Tsirelson's bound for a Bell operator with 3 + 3 observables

Hermitian operators Aᵢ on one system and Bⱼ on another all square to 1. Let E₀ be the least mean of H over all such operators and all states. Does the bound for numbers ±1 still hold?
  (a) H = A₁(2B₁ + 3B₂) + A₂(B₁ + B₃) + A₃(3B₂ − 2B₃)
  (b) H = A₁(B₁ + B₂) + A₂(B₁ − B₃) + A₃(B₂ + B₃)
  (c) H = A₁(2B₁ + B₂) + A₂(B₁ − B₃) + A₃(2B₂ + B₃)
  (d) H = A₁(B₁ + 2B₂) + A₂(B₁ − B₃) + A₃(2B₂ + 2B₃)

Bounds are rounded outwards (lower ones down, upper ones up). Percentages come from the rounded numbers as printed.

(a) Write H = Σ AᵢCᵢ. With numbers ±1, the best A's give −Σ|Cᵢ|, and B₁ = 1 loses nothing. The signs of the B's give Σ|Cᵢ| = 8 for +++, 10 for ++−, 8 for +−+, 2 for +−−. So classically H ≥ −10.

For operators, with braces for anticommutators,
  C₁² = 13 + 6{B₁, B₂}
  C₂² = 2 + {B₁, B₃}
  C₃² = 13 − 6{B₂, B₃}
Weights are chosen roughly in proportion to 1/√⟨Cᵢ²⟩ at a numerical minimum of ⟨H⟩. The anticommutators cancel or fit into squares: W = C₁² + 4C₂² + C₃² = 34 + 6{B₁, B₂} + 4{B₁, B₃} − 6{B₂, B₃} = 51 − [(2B₁ − 3B₂ − 2B₃)²] ≤ 51. As ⟨AᵢCᵢ⟩² ≤ ⟨Cᵢ²⟩, Cauchy–Schwarz gives ⟨H⟩² ≤ (1 + 1/4 + 1)·51 = 459/4, and E₀ ≥ −3√51/2 ≥ −10.7122.

In a singlet, spin components along unit vectors a and b have the mean product −a·b, so an Aᵢ along Cᵢ gives minus its length. With Pauli matrices Z and X, take B₁ = Z, B₂ = (3/5)Z + (4/5)X, B₃ = −X. Then
  C₁ = (19/5)Z + (12/5)X, of length √505/5
  C₂ = Z − X, of length √2
  C₃ = (9/5)Z + (22/5)X, of length √565/5
and ⟨H⟩ ≤ −10.6626, which breaks the classical bound.

Hence −10.7122 ≤ E₀ ≤ −10.6626, a gap of 7.5% of the trial state's violation of the classical bound (10.6626 − 10 = 0.6626).

(b) The signs of the B's give Σ|Cᵢ| = 4 for +++, 4 for ++−, 0 for +−+, 4 for +−−. So classically H ≥ −4.

For operators,
  C₁² = 2 + {B₁, B₂}
  C₂² = 2 − {B₁, B₃}
  C₃² = 2 + {B₂, B₃}
Then W = C₁² + C₂² + C₃² = 6 + {B₁, B₂} − {B₁, B₃} + {B₂, B₃} = 9 − [(B₁ − B₂ + B₃)²] ≤ 9. So ⟨H⟩² ≤ (1 + 1 + 1)·9 = 27, and E₀ ≥ −3√3 ≥ −5.1962.

Take B₁ = Z, B₂ = (1/2)Z + (√3/2)X, B₃ = −(1/2)Z + (√3/2)X. Then
  C₁ = (3/2)Z + (√3/2)X, of length √3
  C₂ = (3/2)Z − (√3/2)X, of length √3
  C₃ = √3 X, of length √3
and ⟨H⟩ = −3√3 ≤ −5.1961, which breaks the classical bound. The bounds meet, so E₀ = −3√3 ≈ −5.1962.

(c) The signs of the B's give Σ|Cᵢ| = 6 for +++, 6 for ++−, 2 for +−+, 6 for +−−. So classically H ≥ −6.

For operators,
  C₁² = 5 + 2{B₁, B₂}
  C₂² = 2 − {B₁, B₃}
  C₃² = 5 + 2{B₂, B₃}
Then W = C₁² + 2C₂² + C₃² = 14 + 2{B₁, B₂} − 2{B₁, B₃} + 2{B₂, B₃} = 20 − [2(B₁ − B₂ + B₃)²] ≤ 20. So ⟨H⟩² ≤ (1 + 1/2 + 1)·20 = 50, and E₀ ≥ −5√2 ≥ −7.0711.

Take B₁ = Z, B₂ = (1/2)Z + (√3/2)X, B₃ = −(1/2)Z + (√3/2)X. Then
  C₁ = (5/2)Z + (√3/2)X, of length √7
  C₂ = (3/2)Z − (√3/2)X, of length √3
  C₃ = (1/2)Z + (3√3/2)X, of length √7
and ⟨H⟩ = −√3 − 2√7 ≤ −7.0235, which breaks the classical bound.

Hence −7.0711 ≤ E₀ ≤ −7.0235, a gap of 4.7% of the trial state's violation of the classical bound (7.0235 − 6 = 1.0235).

(d) The signs of the B's give Σ|Cᵢ| = 7 for +++, 5 for ++−, 1 for +−+, 7 for +−−. So classically H ≥ −7.

For operators,
  C₁² = 5 + 2{B₁, B₂}
  C₂² = 2 − {B₁, B₃}
  C₃² = 8 + 4{B₂, B₃}
Then W = 3C₁² + 5C₂² + 2C₃² = 41 + 6{B₁, B₂} − 5{B₁, B₃} + 8{B₂, B₃} = 62 − [(1/4)(4B₁ − 6B₂ + 5B₃)² + (1/4)(2B₂ − B₃)² + (1/2)B₃²] ≤ 62. So ⟨H⟩² ≤ (1/3 + 1/5 + 1/2)·62 = 961/15, and E₀ ≥ −31√15/15 ≥ −8.0042.

Take B₁ = Z, B₂ = (3/5)Z + (4/5)X, B₃ = X. Then
  C₁ = (11/5)Z + (8/5)X, of length √185/5
  C₂ = Z − X, of length √2
  C₃ = (6/5)Z + (18/5)X, of length 6√10/5
and ⟨H⟩ ≤ −7.9292, which breaks the classical bound.

Hence −8.0042 ≤ E₀ ≤ −7.9292, a gap of 8.1% of the trial state's violation of the classical bound (7.9292 − 7 = 0.9292).